The saturation field of a spin-½ Heisenberg strip with two sites, one triangle and one square per cell

Each cell n ∈ ℤ has spins aₙ and bₙ of length ½ (ħ = 1), and

H = H₀ − h Sᶻ_total, with H₀ = Σₙ [aₙ·bₙ + bₙ·aₙ₊₁ + aₙ·aₙ₊₁ + bₙ·bₙ₊₂].

Bracket h_sat, the least h at which the polarized state is a ground state.

Upper bounds are rounded up.

The polarized state has ⟨H₀⟩ = 1 per cell. A magnon (one spin lowered by a step) of momentum k costs an eigenvalue of h + T, where the Hermitian matrix T has

T_aa = −2 + cos k, T_bb = −2 + cos 2k, T_ab = 0.5 (1 + e^(−ik)).

With u = cos k, det(h + T) = h² + 2u²h + uh − 5h + 2u³ − 4u² − 3.5u + 5.5. This is h(h − 2) at k = 0 and (h − 3)(h − 1) at k = π. Over all k, the largest root in h occurs at k ≈ 0.492π. Below it a magnon lowers the energy, so h_sat ≥ h₁ ≈ 3.36694.

For each spin let ν = ½ − Sᶻ and β = S⁺. Then, summing the quadratic form over sites, H = const + β†(h + T)β + V, with

V = Σₙ [ν(aₙ)ν(bₙ) + ν(bₙ)ν(aₙ₊₁) + ν(aₙ)ν(aₙ₊₁) + ν(bₙ)ν(bₙ₊₂)].

Every part is nonnegative at h₁, so h_sat = h₁ exactly.

For comparison, H is the sum of the translates of

K = (1/2) (a₂·b₂ + a₃·b₃ + b₁·a₂ + b₂·a₃) + a₂·a₃ + b₁·b₃ − h[(1/2) (aᶻ₂ + aᶻ₃) + (1/3) (bᶻ₁ + bᶻ₂ + bᶻ₃)],

whose polarized state lies below all its states with 1, 2, 3 and 4 magnons beyond h ≈ 4.0931, 3.146, 2.255 and 1.077 respectively (no larger number needs more than the highest of these), so h_sat ≤ 4.094. Adding to K the best terms that cancel between translates gives 3.36695.

With coupling g on bₙ·bₙ₊₂, the cluster b₁…b₄ confirms each h₁ as h_sat to 0.00001:

g | h₁ | reached at
−1 | 3 | k = π
0.25 | 3 | k = π
0.5 | 3 | k = π
1.5 | 4.2259 | k ≈ 0.494π
2 | 5.1590 | k ≈ 0.496π
3 | 7.0983 | k ≈ 0.498π